Density-matrix bounds for nitryl chloride (NO₂Cl) as the N–Cl bond stretches, (8e, 8o)

The model geometry is planar C2v, with these bond lengths in Å: N–Cl 1.88; each N–O 1.18. Angle: O1–N–O2 133°. From there N–Cl is set to r = 1.6, 1.88, 2.3, 2.7, 3.2, 3.8 and 4.7 Å, the pieces moving rigidly. At each point H is the Coulomb Hamiltonian of 8 electrons in the 8 natural orbitals of a ¹A₁ CASSCF/def2-SVP solution, with 16 inner orbitals (8 a₁, 3 b₁, 5 b₂) kept full. This finite model is defined by its integrals in double precision, and its lower bounds say nothing about the continuum.

Orbitals at 1.88 Å (C2v labels; main atomic weights):
1 (a₁): σ(N–O); O 2p 54%, N 2s 40%
2 (b₂): σ(N–O); O 2p 59%, N 2p 39%
3 (a₁): σ(N–Cl); Cl 3p 51%, N 2p 37%
4 (a₂): nonbonding π; O 2p 99%
5 (b₁): π*(N–O); O 2p 54%, N 2p 41%
6 (a₁): σ*(N–Cl); Cl 3p 44%, N 2p 23%, N 2s 16%
7 (a₁): σ*(N–O); O 2p 37%, N 2s 28%, N 2p 20%
8 (b₂): σ*(N–O); N 2p 43%, O 2p 34%

E(r) is H's lowest singlet eigenvalue, in millihartree (mEh) from −663.169 hartree. The correlation energy will mean its depth below the restricted Hartree–Fock solution of H that is reached from Φ, the closed-shell determinant of these orbitals with most weight in that state. How do the lower bounds hold up along this path, and do MP2 or coupled cluster fall below them?

Energy bounds are rounded outwards (lower ones down, upper ones up), and MP2, CCSD and CCSD(T) energies towards E. The bounds' gaps, and the percentages that follow, come from the printed numbers.

⟨H⟩ is linear in the one- and two-electron density matrices (the moments), so its minimum under conditions that every state obeys is a lower bound, here certified in interval arithmetic. The minimizing moments are called the optimum. With annihilators a, occupations n = a†a and their total N, ⟨B†B⟩ ≥ 0 for any linear combination B of monomials aa (D), a†a† (Q) or a†a (G). For aaa (T1) or a†aa (T2), the three-electron terms cancel in ⟨B†B + BB†⟩ ≥ 0. The moments are spin-invariant, and obey the sum rules ⟨X(N − 8)⟩ = ⟨XS_z⟩ = 0 for X = 1 or a†a.

Full CI gives the trial state Ψ (¹A₁), which is numerically exact, so the gaps below are the lower bounds' own slack.
r | natural occupations | weight of Φ | correlation energy | E ≤
1.6 Å | 1.99 1.98 1.98 1.91 0.09 0.02 0.02 0.02 | 0.92 | 131 | −120.971
1.88 Å | 1.99 1.98 1.94 1.91 0.09 0.06 0.02 0.02 | 0.91 | 141 | −141.611
2.3 Å | 1.99 1.98 1.92 1.76 0.24 0.08 0.02 0.01 | 0.83 | 162 | −119.930
2.7 Å | 1.99 1.98 1.92 1.50 0.50 0.08 0.02 0.01 | 0.71 | 196 | −104.658
3.2 Å | 1.99 1.98 1.93 1.24 0.76 0.07 0.02 0.01 | 0.58 | 241 | −97.632
3.8 Å | 1.99 1.98 1.93 1.08 0.92 0.07 0.02 0.01 | 0.51 | 278 | −95.989
4.7 Å | 1.99 1.98 1.93 1.01 0.99 0.07 0.02 0.01 | 0.48 | 307 | −95.780

Lower bounds, with each gap as a share of the correlation energy:
r | DQ | DQG | DQG+T1 | DQG+T1+T2
1.6 Å | −603 (368%) | −135.25 (11%) | −125.27 (3.3%) | −121.492 (0.40%)
1.88 Å | −642 (355%) | −157.78 (11%) | −146.82 (3.7%) | −142.207 (0.42%)
2.3 Å | −571 (278%) | −135.58 (9.7%) | −125.66 (3.5%) | −120.593 (0.41%)
2.7 Å | −572 (238%) | −119.50 (7.6%) | −110.25 (2.9%) | −105.333 (0.34%)
3.2 Å | −585 (202%) | −112.28 (6.1%) | −103.06 (2.3%) | −98.310 (0.28%)
3.8 Å | −596 (180%) | −110.59 (5.3%) | −101.29 (1.9%) | −96.671 (0.25%)
4.7 Å | −606 (166%) | −110.37 (4.8%) | −101.04 (1.7%) | −96.462 (0.22%)
mean seconds | 0.2 | 0.3 | 0.7 | 3.6

Next is the DQG optimum, uncertified. An eigenvalue is the least value of a condition's mean square over B with coefficients of norm 1 (– if above −10⁻⁵).
r | DQG gap | largest difference from Ψ's occupations | T1 eigenvalue | T2 eigenvalue | gap closed by T1
1.6 Å | 14.279 | 0.0068 | −0.0068 | −0.0095 | 70%
1.88 Å | 16.169 | 0.0082 | −0.0082 | −0.011 | 68%
2.3 Å | 15.65 | 0.0092 | −0.0081 | −0.012 | 63%
2.7 Å | 14.842 | 0.011 | −0.0080 | −0.012 | 62%
3.2 Å | 14.648 | 0.011 | −0.012 | −0.018 | 63%
3.8 Å | 14.601 | 0.011 | −0.014 | −0.023 | 64%
4.7 Å | 14.59 | 0.011 | −0.015 | −0.024 | 64%

At 1.88 Å, where the DQG gap is largest in mEh, Ψ has the leading weights |22220000⟩ 0.909, |22202000⟩ 0.039, |22020200⟩ 0.023 (digits are occupations of that point's natural orbitals, in order). The DQG optimum violates T1, for example on orbitals 1, 2 [σ(N–O)], 6 [σ*(N–Cl)] and 7, 8 [σ*(N–O)]. Take B₁ = a₇↑a₆↑a₁↑ and B₂ = a₈↑a₇↑a₂↑ (braces are anticommutators).
rounded mean of | Ψ | DQG
{B₁†, B₁} = n₁↑n₆↑n₇↑ + (1−n₁↑)(1−n₆↑)(1−n₇↑) = 1 − n₁↑ − n₆↑ − n₇↑ + n₁↑n₆↑ + n₁↑n₇↑ + n₆↑n₇↑ | 0.0024 | 0.0003
{B₂†, B₂} = n₂↑n₇↑n₈↑ + (1−n₂↑)(1−n₇↑)(1−n₈↑) | 0.0010 | 0.0002
{B₁†, B₂} = −[n₇↑ + (1−n₇↑)]a†₁↑a†₆↑a₈↑a₂↑ = −a†₁↑a†₆↑a₈↑a₂↑ | −0.0013 | −0.0027
In the last column the cross term's size exceeds the Cauchy–Schwarz limit √(0.0003×0.0002) = 0.0002. For B = B₁ + B₂, ⟨B†B + BB†⟩ = 0.0003 + 0.0002 − 2×0.0027 = −0.0049, against 0.0008 in Ψ. Alone, this 2×2 block gives E ≥ −157.39, closing 2.4% of the gap.

That optimum also violates T2, for example on orbitals 2 [σ(N–O)], 4 [nonbonding π], 5 [π*(N–O)] and 7 [σ*(N–O)]. Take B₁ = a†₅↓a₅↑a₂↓ and B₂ = a†₇↑a₅↑a₄↑.
rounded mean of | Ψ | DQG
{B₁†, B₁} = n₂↓n₅↑(1−n₅↓) + (1−n₂↓)(1−n₅↑)n₅↓ = n₅↓ + n₂↓n₅↑ − n₂↓n₅↓ − n₅↑n₅↓ | 0.0046 | 0.0023
{B₂†, B₂} = n₄↑n₅↑(1−n₇↑) + (1−n₄↑)(1−n₅↑)n₇↑ | 0.0006 | 0.0001
{B₁†, B₂} = −[n₅↑ + (1−n₅↑)]a†₂↓a†₇↑a₅↓a₄↑ = −a†₂↓a†₇↑a₅↓a₄↑ | 0.0004 | 0.0028
In the last column the cross term's size exceeds the Cauchy–Schwarz limit √(0.0023×0.0001) = 0.0005. For B = B₁ − B₂, ⟨B†B + BB†⟩ = 0.0023 + 0.0001 − 2×0.0028 = −0.0032, against 0.0044 in Ψ. Alone, this 2×2 block gives E ≥ −157.64, closing 0.9% of the gap.

At 4.7 Å, Ψ has the leading weights |22220000⟩ 0.478, |22202000⟩ 0.466, |22020200⟩ 0.015. The DQG optimum violates T1, for example on orbitals 3 [nonbonding π], 4 [σ(N–Cl)], 5 [σ*(N–Cl)] and 6 [π*(N–O)]. Take B₁ = a₆↓a₅↑a₃↑ and B₂ = a₆↑a₄↓a₃↑.
rounded mean of | Ψ | DQG
{B₁†, B₁} = n₃↑n₅↑n₆↓ + (1−n₃↑)(1−n₅↑)(1−n₆↓) = 1 − n₃↑ − n₅↑ − n₆↓ + n₃↑n₅↑ + n₃↑n₆↓ + n₅↑n₆↓ | 0.006 | 0.005
{B₂†, B₂} = n₃↑n₄↓n₆↑ + (1−n₃↑)(1−n₄↓)(1−n₆↑) | 0.000 | 0.000
{B₁†, B₂} = [n₃↑ + (1−n₃↑)]a†₅↑a†₆↓a₆↑a₄↓ = a†₅↑a†₆↓a₆↑a₄↓ | 0.000 | −0.010
In the last column B₂ has a mean square of about zero, which by Cauchy–Schwarz leaves no room for such a cross term. For B = B₁ + B₂, ⟨B†B + BB†⟩ = 0.005 + 0.000 − 2×0.010 = −0.015, against 0.006 in Ψ. Alone, this 2×2 block gives E ≥ −110.25, closing 0.8% of the gap.

MP2, CCSD (iterated from the CISD amplitudes) and CCSD(T) are floating-point values for the same H, on the restricted Hartree–Fock solution that Φ relaxes to. A value below a lower bound is marked with the first rung that shows it. A ? means that the printed bounds do not decide. Unmarked values lie above E.
r | HOMO–LUMO gap (hartree) | MP2 | CCSD | CCSD(T)
1.6 Å | 0.65 | −96.1 | −119.73 | −120.56
1.88 Å | 0.64 | −112.4 | −140.08 | −141.16
2.3 Å | 0.44 | −73.4 | −117.4 | −119.61
2.7 Å | 0.30 | −37.6 | −100.7 | −105.14 ?
3.2 Å | 0.22 | −14.9 | −92.4 | −99.8 < DQG+T1+T2
3.8 Å | 0.16 | −20.0 | −90.0 | −99.9 < DQG+T1+T2
4.7 Å | 0.12 | −62.1 | −89.4 | −100.9 < DQG+T1+T2
CCSD(T) is below this H's exact energy at 3.2 Å, 3.8 Å and 4.7 Å, at 4.7 Å by at least −96.462 − (−100.9) = 4.438 mEh (1.4% of the correlation energy).

One point's lower bound and another's upper bound enclose E(4.7 Å) − E(1.88 Å), which the trial energies put at 45.831.
conditions | at least | at most | width over that
DQG | −110.37 − (−141.611) = 31.241 | −95.780 − (−157.78) = 62 | 67%
DQG+T1 | −101.04 − (−141.611) = 40.571 | −95.780 − (−146.82) = 51.04 | 23%
DQG+T1+T2 | −96.462 − (−141.611) = 45.149 | −95.780 − (−142.207) = 46.427 | 2.8%
DQG proves that 1.88 Å is the lowest of these points in this orbital space, whereas DQ cannot rule out 1.6 Å, 2.3 Å, 2.7 Å, 3.2 Å, 3.8 Å or 4.7 Å.